Checking a proposed bound for eight Pauli strings on four qubits

Each site has a spin ½ with Pauli matrices X, Y, Z, and a string is a product of these. A bound on the lowest eigenvalue E₀ is claimed by adding the numbered lines. Is the proof sound, and is the claim true?
  (a) H = Y₁ + X₁Z₃ + X₂X₃ + X₂X₄ + Z₂Z₄ − Z₃X₄ + X₁X₂X₄ + Z₁Z₃Z₄
    (1) Y₁ + X₁Z₃ + Z₁Z₃Z₄ ≥ −√3, as these anticommute
    (2) X₂X₃ − Z₃X₄ + Z₂Z₄ ≥ −√3, as these anticommute
    (3) X₂X₄ ≥ −1
    Claim: E₀ ≥ −1 − 2√3
  (b) H = 2Y₁ + X₁Z₃ − X₂X₃ + 4X₂X₄ − Z₂Z₄ − 3Z₃X₄ − X₁X₂X₄ + Z₁Z₃Z₄
    (1) 2Y₁ + X₁Z₃ ≥ −√5, as these anticommute
    (2) −X₂X₃ − 3Z₃X₄ − Z₂Z₄ ≥ −√11, as these anticommute
    (3) 4X₂X₄ + Z₁Z₃Z₄ ≥ −√17, as these anticommute
    Claim: E₀ ≥ −√5 − √11 − √17
  (c) H = 2Y₁ + 2X₁Z₃ − X₂X₃ − 2X₂X₄ + Z₂Z₄ + Z₃X₄ − 2X₁X₂X₄ − Z₁Z₃Z₄
    (1) 2Y₁ − 2X₁X₂X₄ ≥ −2, as when one string is ±1 the rest have mean 0
    (2) −X₂X₃ + 2X₁Z₃ − Z₁Z₃Z₄ ≥ −√6, as these anticommute
    (3) −2X₂X₄ ≥ −2
    (4) Z₃X₄ + Z₂Z₄ ≥ −1, as when one string is ±1 the rest have mean 0
    Claim: E₀ ≥ −5 − √6

Proved bounds are rounded outwards (lower ones down, upper ones up). Percentages come from the rounded numbers as printed.

(a) Line by line:
(1) (Y₁ + X₁Z₃ + Z₁Z₃Z₄)² = 3, so the minimum is −√3.
(2) (X₂X₃ − Z₃X₄ + Z₂Z₄)² = 3, so the minimum is −√3.
(3) (X₂X₄)² = 1, so the minimum is −1.
The left sides add up to H − (X₁X₂X₄), not to H. With the missing term bounded by its size, the argument proves only E₀ ≥ −√3 − √3 − 1 − 1 = −2 − 2√3 ≥ −5.4642, against the claimed −1 − 2√3 ≈ −4.4641.

For an upper bound, start from the state with X₁Z₃ = X₂X₄ = X₁X₂X₄ = −1, Z₃X₄ = 1. With c = cos θ and s = sin θ, U = exp(iθG/2) has U†PU = cP + i·sPG if P anticommutes with G. Apply U in turn for
  G = Z₂Z₃Y₄, c₁ = 21/29, s₁ = −20/29
  G = Z₁Z₃, c₂ = 15/17, s₂ = −8/17
  G = Z₁X₂Z₃Y₄, c₃ = 24/25, s₃ = 7/25
  G = X₂Y₃X₄, c₄ = 12/13, s₄ = 5/13
Only products of the fixed strings have nonzero means in the starting state, so ⟨Y₁⟩ = s₂c₃ = −192/425, ⟨X₁Z₃⟩ = −c₂c₃c₄ = −864/1105, ⟨X₂X₃⟩ = −c₁c₃s₄ = −504/1885, ⟨X₂X₄⟩ = −c₃ = −24/25, ⟨Z₂Z₄⟩ = s₁ = −20/29, ⟨Z₃X₄⟩ = c₁c₃c₄ = 6048/9425, ⟨X₁X₂X₄⟩ = −c₂ = −15/17, ⟨Z₁Z₃Z₄⟩ = −s₃ = −7/25. This gives ⟨H⟩ = −192/425 − 864/1105 − 504/1885 − 24/25 − 20/29 − 6048/9425 − 15/17 − 7/25 ≤ −4.9547. That is below the claimed bound, so the claim is false.

Hence −5.4642 ≤ E₀ ≤ −4.9547, a gap of 10% of the trial energy's depth below the spectrum's mean (at 0). Numerically (uncertified) E₀ ≈ −5.0252, so the lower bound has 86% of the slack.

(b) Line by line:
(1) (2Y₁ + X₁Z₃)² = 5, so the minimum is −√5.
(2) (−X₂X₃ − 3Z₃X₄ − Z₂Z₄)² = 11, so the minimum is −√11.
(3) (4X₂X₄ + Z₁Z₃Z₄)² = 17, so the minimum is −√17.
The left sides add up to H − (−X₁X₂X₄), not to H. With the missing term bounded by its size, the argument proves only E₀ ≥ −√5 − √11 − √17 − 1 = −1 − √5 − √11 − √17 ≥ −10.6758, against the claimed −√5 − √11 − √17 ≈ −9.6758.

For an upper bound, take these blocks side by side (unnormalized, with Z = 1 on ↑):
  7|↑↑⟩ − |↑↓⟩ + (−5 − 5i)|↓↑⟩ + (1 + i)|↓↓⟩ on sites 1 and 3, with ⟨X₁⟩ = ⟨Y₁⟩ = −12/17, ⟨X₃⟩ = −1/3, ⟨Z₃⟩ = 16/17, ⟨X₁Z₃⟩ = −2/3, ⟨Z₁Z₃⟩ = 0
  4|↑↑⟩ + 3|↑↓⟩ − 3|↓↑⟩ − 4|↓↓⟩ on sites 2 and 4, with ⟨X₂⟩ = −24/25, ⟨X₄⟩ = 24/25, ⟨Z₄⟩ = 0, ⟨X₂X₄⟩ = −1, ⟨Z₂Z₄⟩ = 7/25
A term's mean is the product of its parts' means in the blocks. This gives ⟨H⟩ = 2·(−12/17) − 2/3 − (−24/25)·(−1/3) + 4·(−1) − 7/25 − 3·(16/17)·(24/25) − (−12/17)·(−1) ≤ −10.0949. That is below the claimed bound, so the claim is false.

Hence −10.6758 ≤ E₀ ≤ −10.0949, a gap of 5.8% of the trial energy's depth below the spectrum's mean (at 0). Numerically E₀ ≈ −10.1769, so the lower bound has 86% of the slack.

(c) Line by line:
(1) (2Y₁ − 2X₁X₂X₄)² = 8, so the minimum is −2√2, not −2. It is reached where no one string is ±1.
(2) (−X₂X₃ + 2X₁Z₃ − Z₁Z₃Z₄)² = 6, so the minimum is −√6.
(3) (−2X₂X₄)² = 4, so the minimum is −2.
(4) (Z₃X₄ + Z₂Z₄)² = 2, so the minimum is −√2, not −1. It is reached where no one string is ±1.
The left sides add up to H. With lines (1) and (4) corrected, the argument proves only E₀ ≥ −2√2 − √6 − 2 − √2 = −2 − 3√2 − √6 ≥ −8.6922, against the claimed −5 − √6 ≈ −7.4495.

For an upper bound, start from the state with X₁Z₃ = Z₃X₄ = −1, X₂X₄ = X₁X₂X₄ = 1. Apply U in turn for
  G = Z₁Z₃, c₁ = 15/17, s₁ = −8/17
  G = Z₂Z₃Y₄, c₂ = 21/29, s₂ = 20/29
  G = X₂Y₃X₄, c₃ = 24/25, s₃ = 7/25
  G = Z₁X₂Z₃Y₄, c₄ = 40/41, s₄ = 9/41
Then ⟨Y₁⟩ = s₁c₄ = −320/697, ⟨X₁Z₃⟩ = −c₁c₃c₄ = −576/697, ⟨X₂X₃⟩ = c₂s₃c₄ = 1176/5945, ⟨X₂X₄⟩ = c₄ = 40/41, ⟨Z₂Z₄⟩ = −s₂ = −20/29, ⟨Z₃X₄⟩ = −c₂c₃c₄ = −4032/5945, ⟨X₁X₂X₄⟩ = c₁ = 15/17, ⟨Z₁Z₃Z₄⟩ = s₄ = 9/41. This gives ⟨H⟩ = 2·(−320/697) + 2·(−576/697) − 1176/5945 − 2·(40/41) − 20/29 − 4032/5945 − 2·(15/17) − 9/41 ≤ −8.0721. That is below the claimed bound, so the claim is false.

Hence −8.6922 ≤ E₀ ≤ −8.0721, a gap of 7.7% of the trial energy's depth below the spectrum's mean (at 0). Numerically E₀ ≈ −8.1417, so the lower bound has 89% of the slack.